Exactly solvable pieces for the SU(3) Heisenberg model on the martini lattice with centred nonagons, J = (2/3, 3/4, 1/2, 1)

SU(3) spins, each with three colours, sit on the infinite martini lattice with centred nonagons. Its 2D cell has five sites (A, B, C1 to C3), and C1(−1,1) is C1 shifted by (−1,1) cells. Each cell's 15 bonds form four symmetry classes:
class 1, J₁ = 2/3: C1–C2, C1–C3, C2–C3 (making triangles)
class 2, J₂ = 3/4: B–C1(−1,1), B–C2(−1,0), B–C3 (making three-arm stars)
class 3, J₃ = 1/2: A–C1, A–C1(−1,0), A–C2(−1,0), A–C2(0,−1), A–C3, A–C3(0,−1) (spokes, making a connected net)
class 4, J₄ = 1: A–B, A–B(0,−1), A–B(1,−1) (spokes, making a connected net)
H = Σ J Pᵢⱼ counts each bond once, and Pᵢⱼ swaps two sites' colours. Bound the ground-state energy per site, e.

Decimal bounds are rounded outwards (lower ones down, upper ones up). Gaps and percentages come from the printed numbers.

Let pₖ be the mean of ⟨P⟩ over class k. The classes have 3/5, 3/5, 6/5 and 3/5 bonds per site, so e = (2/5)p₁ + (9/20)p₂ + (3/5)p₃ + (3/5)p₄. An operator inequality on a small piece, averaged over its symmetry copies, constrains p₁, p₂, p₃ and p₄ in any state. Minimizing e under such constraints gives a lower bound. A piece's sites are numbered as listed. The sum C of all swaps within a set equals Σ (column − row) over the boxes of its Young diagram, which has at most three rows, and subsets' diagrams combine by the Littlewood–Richardson rule. Diagrams are given by row lengths, in the order of the C terms.

Single bonds allow −1 ≤ p₁, p₂, p₃, p₄ ≤ 1, so e ≥ −41/20, with the optimum p = (−1, −1, −1, −1).

Stars.
(a) On the four-arm star {A, B, C1, B(0,−1), B(1,−1)}, P₁₂+P₁₃+P₁₄+P₁₅ = C(1…5) − C(2…5) has minimum −2, at [2,2,1] [2,2] (C = −2, 0) and [3,1,1] [3,1] (C = 0, 2), and next −1, at [4,1] [4] (C = 5, 6). Its bonds 1–3 (class 3) and 1–2, 1–4, 1–5 (class 4) give p₃ + 3p₄ ≥ −2, which the last optimum's −4 violates.
(b) On the five-arm star {C1, A, C2, C3, A(1,0), B(1,−1)}, P₁₂+P₁₃+P₁₄+P₁₅+P₁₆ = C(1…6) − C(2…6) has minimum −2, at [3,2,1] [3,2] (C = 0, 2) and [4,1,1] [4,1] (C = 3, 5), and next −1, for example at [2³] [2,2,1] (C = −3, −2). Its bonds 1–3, 1–4 (class 1), 1–6 (class 2) and 1–2, 1–5 (class 3) give 2p₁ + p₂ + 2p₃ ≥ −2, which the last optimum's −5 violates.
(c) On the six-arm star {B, A, C3, A(0,1), C2(−1,0), A(−1,1), C1(−1,1)}, P₁₂+P₁₃+P₁₄+P₁₅+P₁₆+P₁₇ = C(1…7) − C(2…7) has minimum −2, at [3,3,1] [3,3] (C = 1, 3), [4,2,1] [4,2] (C = 3, 5) and [5,1,1] [5,1] (C = 7, 9), and next −1. Its bonds 1–3, 1–5, 1–7 (class 2) and 1–2, 1–4, 1–6 (class 4) give 3p₂ + 3p₄ ≥ −2, which the last optimum's −6 violates.
(d) On the nine-arm star {A, B, C1, C3, B(0,−1), C1(−1,0), C2(−1,0), C2(0,−1), C3(0,−1), B(1,−1)}, P₁₂+P₁₃+P₁₄+P₁₅+P₁₆+P₁₇+P₁₈+P₁₉+P₁,₁₀ = C(1…10) − C(2…10) has minimum −2, at [5,4,1] [5,4] (C = 10, 12), [6,3,1] [6,3] (C = 13, 15), [7,2,1] [7,2] (C = 18, 20) and others, and next −1. Its bonds 1–3, 1–4, 1–6, 1–7, 1–8, 1–9 (class 3) and 1–2, 1–5, 1–10 (class 4) give 6p₃ + 3p₄ ≥ −2, which the last optimum's −9 violates.
By (a), (b), (c) and (d), e = (1/10)(p₃ + 3p₄) + (1/5)(2p₁ + p₂ + 2p₃) + (1/12)(3p₂ + 3p₄) + (1/60)(6p₃ + 3p₄) ≥ −1/5 − 2/5 − 1/6 − 1/30 = −4/5, now at p = (−1, 0, 0, −2/3).

Simplices gain nothing, as p = (−1, 0, 0, −2/3) still satisfies all 3 inequalities kept for these pieces, which aren't listed here.

Complete multipartite pieces gain nothing, as p = (−1, 0, 0, −2/3) still satisfies all 4 inequalities kept for these pieces, which aren't listed here.

Pieces with weighted inner bonds.
(e) On the 6-site piece {C1, C2, C3, B(1,−1), A, A(1,0)}, P₁₂+P₁₃+P₁₄+P₁₅+P₁₆+P₄₅+P₄₆ = C(1…6) − C(2…6) + C(4…6) − C(5,6) has minimum −3, at [2³] [2,2,1] [1³] [1,1] (C = −3, −2, −3, −1), [3,2,1] [3,2] [2,1] [2] (C = 0, 2, 0, 1) and [4,1,1] [4,1] [2,1] [2] (C = 3, 5, 0, 1), and next −2. Its bonds 1–2, 1–3 (class 1), 1–4 (class 2), 1–5, 1–6 (class 3) and 4–5, 4–6 (class 4) give 2p₁ + p₂ + 2p₃ + 2p₄ ≥ −3, which the last optimum's −10/3 violates.
By (b), (c), (d) and (e), e = (3/40)(2p₁ + p₂ + 2p₃) + (1/12)(3p₂ + 3p₄) + (1/30)(6p₃ + 3p₄) + (1/8)(2p₁ + p₂ + 2p₃ + 2p₄) ≥ −3/20 − 1/6 − 1/15 − 3/8 = −91/120, now at p = (−5/6, −1/6, −1/12, −1/2).

Trial states give upper bounds.
A group of n sites, antisymmetrized in n colours, has P = −1 inside. Between groups of n and m sites with s colours in common, ⟨P⟩ = s/(nm).
Colour {A, B, C3} with 1,2,3, {C1, A(1,0), B(1,−1)} with 1,2,3, {C2, A(0,1), B(1,0)} with 1,2,3, {C1(0,1), C2(0,1), C3(0,1)} with 1,2,3 and {C1(0,2), C2(0,2), C3(0,2)} with 1,2,3, and repeat by (1,1) and (1,−2). Then p₁ = (6 × (−1) + 3 × 1/3)/9 = −5/9, p₂ = (3 × (−1) + 6 × 1/3)/9 = −1/9, p₃ = (3 × (−1) + 15 × 1/3)/18 = 1/9 and p₄ = (3 × (−1) + 6 × 1/3)/9 = −1/9, so e ≤ −49/180 < −0.2722.
Random colours have e = 41/60, and the trial state gains 43/45 on that.

Each row keeps the pieces above it, except in the last column. Gaps run from the exact fractions above to the −49/180 of the trial state, relative to that gain.
pieces added | inequalities kept for these pieces (the strongest for each left side) | e ≥ | gap | e ≥ from these and single bonds
single bonds | 8 | −2.0500 | 186% | −2.0500
stars | 25 | −0.8000 | 55% | −0.8000
simplices | 3 | −0.8000 | 55% | −2.0500
complete multipartite pieces | 4 | −0.8000 | 55% | −1.0500
pieces with weighted inner bonds | 95 | −0.7584 | 51% | −0.9410
The last column also rests on:
  p₁ + p₂ + p₃ + p₄ ≥ −2, from equal weights on the square {A, C1, C3, B(1,−1)} (opposite corners first)
  2p₃ + 2p₄ ≥ −2, from equal weights on the square {A, A(1,0), C1, B(1,−1)} (opposite corners first)
  6p₂ + 2p₃ + p₄ ≥ −5, from weights 3 (2–3, 2–4) and 1 (1–2, 1–3, 1–4) on the braced square {A, B, C3, C2(−1,0)}
  4p₂ + 3p₃ + p₄ ≥ −4, from weights 2 (3–4, 3–5) and 1 (1–2, 1–3, 1–4, 1–5) on the 5-site piece {A, C1, B, C3, C2(−1,0)}
  p₁ + p₂ + 2p₃ + 4p₄ ≥ −4, from weights 2 (3–4, 3–5) and 1 (1–2, 1–3, 1–4, 1–5) on the 5-site piece {C1, C2, B(1,−1), A, A(1,0)}
  for complete multipartite pieces, e = (1/20)p₂ + (2/5)(p₁ + p₂ + p₃ + p₄) + (1/10)(2p₃ + 2p₄) ≥ −1/20 − 4/5 − 1/5 = −21/20
  for pieces with weighted inner bonds, e = (2/275)(6p₂ + 2p₃ + p₄) + (1/22)(4p₂ + 3p₃ + p₄) + (27/550)(p₁ + p₂ + 2p₃ + 4p₄) + (193/1100)(2p₁ + p₂ + 2p₃ + 2p₄) ≥ −2/55 − 2/11 − 54/275 − 579/1100 = −207/220
Of the inequalities kept in all rows together, 117 aren't printed above, as no bound in the table needs them.

So −0.7584 ≤ e ≤ −0.2722. The trial state leaves slack 1 in (b), 4/3 in (c), 7/3 in (d) and 16/9 in (e). Multiplied by 3/40, 1/12, 1/30 and 1/8, that is 15%, 23%, 16% and 46% of the gap of 35/72. With e ≤ −49/180, single bonds and the lettered inequalities force p₁ ≤ 0.695; −0.778 ≤ p₃ ≤ 0.960; −0.987 ≤ p₄ ≤ 0.889.

Varying J₂ alone also uses:
  3p₂ + p₄ ≥ −2, from equal weights on the four-arm star {B, A, C3, C2(−1,0), C1(−1,1)}
The bound is then a broken line:
J₂ | optimal p | e ≥
0 to 1/3 | (−1, 1/3, 0, −2/3) | −4/5 + (1/5)J₂
1/3 to 1/2 | (−5/6, 0, 0, −2/3) | −11/15
1/2 to 7/6 | (−5/6, −1/6, −1/12, −1/2) | −41/60 − (1/10)J₂
7/6 to 2 | (−1/3, −2/3, −1/3, 0) | −1/3 − (2/5)J₂